Three lower bounds compared for a hindered plane rotor

(a) A plane rotor has H = −d²/dθ² + V with V = (1/4) cos θ + (1/4) cos 2θ, on 2π-periodic functions and in units of its rotational constant. E₀ is its lowest energy. Bound E₀ by a solvable potential, by a factorization and by Temple's inequality.
(b) As in (a), with V = (1/4) cos θ + (1/2) cos 2θ.

Bounds are rounded outwards (lower ones down, upper ones up), and energy variances are rounded up. Gaps, percentages and ratios of misses come from the rounded numbers as printed.

(a) The ground state has no node, so work among states even in θ. With c = cos θ ∈ [−1, 1], V = c²/2 + c/4 − 1/4.

Without V, level n is n². Since
  V + 9/32 = c²/2 + c/4 + 1/32 = (1/2)(c + 1/4)² ≥ 0
min–max gives E₀ ≥ −9/32.

For real W(θ), integrating ‖ψ′ + Wψ‖² by parts gives H = A†A + U, with A = d/dθ + W and U = V + W′ − W². As A†A ≥ 0, E₀ ≥ inf U, and a number lies under U if the difference can be written with no negative term. With W = (bc + a) sin θ, U = b²c⁴ + 2abc³ + (a² − b² + 2b + 1/2)c² + (−2ab + a + 1/4)c − a² − b − 1/4, and inf U is largest near a = −0.186 and b = −0.238. For W = (−7c/30 − 11/60) sin θ,
  W′ = −7c²/15 − 11c/60 + 7/30 and W² = −49c⁴/900 − 77c³/900 + c²/48 + 77c/900 + 121/3600
  U = 49c⁴/900 + 77c³/900 + c²/80 − 17c/900 − 181/3600
  U + 27/500 = (49/900)(c² + 11c/14 − 1/5)² + (1/1500)(c − 4/3)² + 97/270000 ≥ 0
so E₀ ≥ −27/500 = −0.054.

Let E₁ be the next level in this sector. Without V, level n is n². Since
  V + 9/32 = c²/2 + c/4 + 1/32 = (1/2)(c + 1/4)² ≥ 0
min–max gives E₁ ≥ 1 − 9/32 = 23/32 > 7/10. If E₁ ≥ ρ, then (H − E₀)(H − ρ) ≥ 0, so a state of mean energy η < ρ and variance σ² gives Temple's bounds η − σ²/(ρ − η) ≤ E₀ ≤ η.

For ψ = 1 − c/5 − c²/10, Hψ = −c⁴/20 − c³/8 + 3c²/40 + c/10 − 1/20. Averaging over the normalized measure, ⟨cⁿ⁺²⟩/⟨cⁿ⟩ = (n + 1)/(n + 2) and odd moments vanish, so ⟨c²⟩ = 1/2, ⟨c⁴⟩ = 3/8, ⟨c⁶⟩ = 5/16 and ⟨c⁸⟩ = 35/128. Then
  ‖ψ‖² = ⟨c⁴/100 + c³/25 − 4c²/25 − 2c/5 + 1⟩ = 3/800 − 2/25 + 1 = 739/800
  (ψ, Hψ) = ⟨c⁶/200 + 9c⁵/400 − 13c⁴/400 − 3c³/20 + 3c²/50 + 11c/100 − 1/20⟩ = 1/640 − 39/3200 + 3/100 − 1/20 = −49/1600
  ‖Hψ‖² = ⟨c⁸/400 + c⁷/80 + 13c⁶/1600 − 23c⁵/800 − 23c⁴/1600 + 11c³/400 + c²/400 − c/100 + 1/400⟩ = 7/10240 + 13/5120 − 69/12800 + 1/800 + 1/400 = 81/51200
so η = (−49/1600)/(739/800) = −49/1478 and σ² = (81/51200)/(739/800) − (49/1478)² < 0.000614. Thus E₀ ≥ −49/1478 − 0.000614/(7/10 + 49/1478) > −0.03400.

So −0.03400 ≤ E₀ ≤ −0.03315, a gap of 0.34% of the zero-point energy (0.248). Numerically (uncertified) E₀ ≈ −0.033230. On the same scale the lower bounds −0.28125, −0.05400 and −0.03400 miss it by 100%, 8.4% and 0.31%, and the upper by 0.032%. Here Temple's inequality comes 0.02077/0.00077 ≈ 27 times closer than the factorization.

(b) With c = cos θ ∈ [−1, 1], V = c² + c/4 − 1/2.

Without V, level n is n². Since
  V + 33/64 = c² + c/4 + 1/64 = (c + 1/8)² ≥ 0
min–max gives E₀ ≥ −33/64.

With W = (bc + a) sin θ, U = b²c⁴ + 2abc³ + (a² − b² + 2b + 1)c² + (−2ab + a + 1/4)c − a² − b − 1/2, and inf U is largest near a = −0.155 and b = −0.466. For W = (−9c/20 − 3/20) sin θ,
  W′ = −9c²/10 − 3c/20 + 9/20 and W² = −81c⁴/400 − 27c³/200 + 9c²/50 + 27c/200 + 9/400
  U = 81c⁴/400 + 27c³/200 − 2c²/25 − 7c/200 − 29/400
  U + 9/100 = (81/400)(c² + c/3 − 1/4)² + (1 − c)(c/800 + 1/400) + 3/1280 ≥ 0
so E₀ ≥ −9/100 = −0.09.

Without V, level n is n². Since
  V + 33/64 = c² + c/4 + 1/64 = (c + 1/8)² ≥ 0
min–max gives E₁ ≥ 1 − 33/64 = 31/64 > 9/20.

For ψ = 1 − 3c/20 − c²/5, Hψ = −c⁴/5 − c³/5 + 21c²/80 + 7c/40 − 1/10. Averaging over the normalized measure, ⟨cⁿ⁺²⟩/⟨cⁿ⟩ = (n + 1)/(n + 2) and odd moments vanish, so ⟨c²⟩ = 1/2, ⟨c⁴⟩ = 3/8, ⟨c⁶⟩ = 5/16 and ⟨c⁸⟩ = 35/128. Then
  ‖ψ‖² = ⟨c⁴/25 + 3c³/50 − 151c²/400 − 3c/10 + 1⟩ = 3/200 − 151/800 + 1 = 661/800
  (ψ, Hψ) = ⟨c⁶/25 + 7c⁵/100 − 89c⁴/400 − 439c³/1600 + 41c²/160 + 19c/100 − 1/10⟩ = 1/80 − 267/3200 + 41/320 − 1/10 = −137/3200
  ‖Hψ‖² = ⟨c⁸/25 + 2c⁷/25 − 13c⁶/200 − 7c⁵/40 + 249c⁴/6400 + 211c³/1600 − 7c²/320 − 7c/200 + 1/100⟩ = 7/640 − 13/640 + 747/51200 − 7/640 + 1/100 = 219/51200
so η = (−137/3200)/(661/800) = −137/2644 and σ² = (219/51200)/(661/800) − (137/2644)² < 0.0025. Thus E₀ ≥ −137/2644 − 0.0025/(9/20 + 137/2644) > −0.0568.

So −0.0568 ≤ E₀ ≤ −0.0518, a gap of 1.1% of the zero-point energy (0.463). Numerically (uncertified) E₀ ≈ −0.05226. On the same scale the lower bounds −0.5157, −0.0900 and −0.0568 miss it by 100%, 8.2% and 0.98%, and the upper by 0.099%. Here Temple's inequality comes 0.03774/0.00454 ≈ 8.3 times closer than the factorization.